Does a stack of two dielectric layers reflect at every angle up to 60°?

An infinite stack of period 1 has thicknesses d = 0.4 and 0.6 and permittivities ε = 20 and 12.5. Let ν be the period over the vacuum wavelength, and λ = (2πν)². Light that has angle θ in vacuum obeys −(p u′)′ = λ w u, with p = 1 and w = ε − sin²θ for TE waves, or p = 1/ε and w = 1 − sin²θ/ε for TM waves. The first gap runs from ν₁ to ν₂. Is any frequency in it for both polarizations and all θ ≤ 60°?

Bounds are rounded outwards (lower ones down, upper ones up). Percentages come from the printed numbers.

As θ grows w falls, so by min–max every edge rises, and only ν₂ at 0° and ν₁ at 60° matter. At 0° the two polarizations have the same bands, so start there with TE. The edges are the two lowest antiperiodic eigenvalues λⱼ = 1/xⱼ, and by Hadamard's theorem the period's transfer matrix has (2 + tr T)/4 = Π(1 − λxⱼ). A layer with r = d/p, m = wd and φ² = λrm multiplies (u, pu′) by [[cos φ, r sin φ/φ], [−λm sin φ/φ, cos φ]]. The running product T is a power series with exact rational coefficients, shown here cut short and rounded:

through layer | r | m | T₁₁ | T₁₂ | T₂₁ | T₂₂
1 | 0.4 | 8 | 1 − 1.6λ + 0.42667λ² | 0.4 − 0.21333λ | −8λ + 4.2667λ² | 1 − 1.6λ + 0.42667λ²
2 | 0.6 | 7.5 | 1 − 8.65λ + 11.030λ² | 1 − 2.5233λ | −15.5λ + 39.892λ² | 1 − 6.85λ + 8.7204λ²

The full, unrounded product has
(2 + tr T)/4 ≈ 1 − 3.875 λ + 4.937708 λ² − 2.516499 λ³ + 0.6870702 λ⁴ − 0.1167215 λ⁵ + …

The xⱼ are the Green's operator's eigenvalues, all positive, and Newton's identities give its traces sₙ = Σ xⱼⁿ:
s₁ = Σr Σm/4 = 1×15.5/4 = 3.875
s₂ ≈ 3.875 s₁ − 4.937708 × 2 ≈ 5.140209
s₃ ≈ 3.875 s₂ − 4.937708 s₁ + 2.516499 × 3 ≈ 8.334188
s₄ ≈ 3.875 s₃ − 4.937708 s₂ + 2.516499 s₁ − 0.6870702 × 4 ≈ 13.91728
s₅ ≈ 3.875 s₄ − 4.937708 s₃ + 2.516499 s₂ − 0.6870702 s₁ + 0.1167215 × 5 ≈ 23.63421

Since x₁ ≤ s₁, ν₁ ≥ 0.0808 (Lyapunov, Krein). The ratio sₙ/sₙ₋₁ bounds x₁ from below, being a weighted mean of the xⱼ. Likewise the roots of (s₃ − xs₂)(s₅ − xs₄) = (s₄ − xs₃)² are Ritz values, and bound x₁ and x₂ from below. From these s₂ to s₅, x² − 2.64331x + 1.57826 ≈ 0, so x₁ ≥ 1.7321 and x₂ ≥ 0.911. Each leaves less of s₅ for the other: x₁⁵ + x₂⁵ ≤ s₅, with x₂ ≤ x₁, gives x₁ ≤ 1.8723 and x₂ ≤ 1.52. The exact traces confirm all four. Without rounding, in terms of ν = 1/(2π√x), and ending at other traces, against a true gap of about 0.018915 (uncertified, from the roots of 2 + tr T):

last trace | ν₁ | ν₂ | share of the gap proved
1 | ≥ 0.0808 | ≥ 0.114 | none
2 | [0.105, 0.139] | ≥ 0.125 | none
3 | [0.111, 0.125] | ≥ 0.125 | none
4 | [0.1145, 0.1229] | [0.127, 0.347] | 21.7%
5 | [0.1163, 0.1210] | [0.129, 0.167] | 42.3%
6 | [0.11798, 0.11894] | [0.1342, 0.1408] | 80.7%
7 | [0.11835, 0.11846] | [0.13680, 0.13774] | 97.0%
8 | [0.1183971, 0.1184070] | [0.13724, 0.13737] | 99.6%
9 | [0.1184010, 0.1184020] | [0.137307, 0.137324] | 99.9%

For TM at 60°:

through layer | r | m | T₁₁ | T₁₂ | T₂₁ | T₂₂
1 | 8 | 0.385 | 1 − 1.54λ + 0.39527λ² | 8 − 4.1067λ | −0.385λ + 0.19763λ² | 1 − 1.54λ + 0.39527λ²
2 | 7.5 | 0.564 | 1 − 6.5425λ + 7.9158λ² | 15.5 − 37.864λ | −0.949λ + 2.2781λ² | 1 − 8.167λ + 9.8950λ²

The full, unrounded product has
(2 + tr T)/4 ≈ 1 − 3.677375 λ + 4.45272 λ² − 2.15645 λ³ + 0.559482 λ⁴ − 0.0903188 λ⁵ + …

s₁ = Σr Σm/4 = 15.5×0.949/4 = 3.677375
s₂ ≈ 3.677375 s₁ − 4.45272 × 2 ≈ 4.61765
s₃ ≈ 3.677375 s₂ − 4.45272 s₁ + 2.15645 × 3 ≈ 7.07586
s₄ ≈ 3.677375 s₃ − 4.45272 s₂ + 2.15645 s₁ − 0.559482 × 4 ≈ 11.1516
s₅ ≈ 3.677375 s₄ − 4.45272 s₃ + 2.15645 s₂ − 0.559482 s₁ + 0.0903188 × 5 ≈ 17.8537

From these s₂ to s₅, x² − 2.4783x + 1.3826 ≈ 0, so x₁ ≥ 1.6301 and x₂ ≥ 0.848. Then x₁ ≤ 1.7709 and x₂ ≤ 1.45. The exact traces confirm all four. Without rounding, in terms of ν = 1/(2π√x), and ending at other traces, against a true gap of about 0.018454:

last trace | ν₁ | ν₂ | share of the gap proved
1 | ≥ 0.0829 | ≥ 0.117 | none
2 | [0.108, 0.143] | ≥ 0.129 | none
3 | [0.114, 0.129] | ≥ 0.129 | none
4 | [0.1177, 0.1266] | [0.130, 0.364] | 18.4%
5 | [0.1195, 0.1247] | [0.132, 0.173] | 39.6%
6 | [0.1214, 0.1226] | [0.1372, 0.1442] | 79.1%
7 | [0.12188, 0.12201] | [0.13984, 0.14085] | 96.6%
8 | [0.121933, 0.121946] | [0.14031, 0.14045] | 99.5%
9 | [0.1219379, 0.1219392] | [0.140382, 0.140400] | 99.9%

So ν₁ at 60° lies in [0.1219379, 0.1219392] for TM, and nine traces likewise put it in [0.12096, 0.12097] for TE, against [0.137307, 0.137324] for ν₂ at 0°. Hence 0.1219392 < ν < 0.137307 is in the gap throughout, which is 81% of the gap proved at 0°.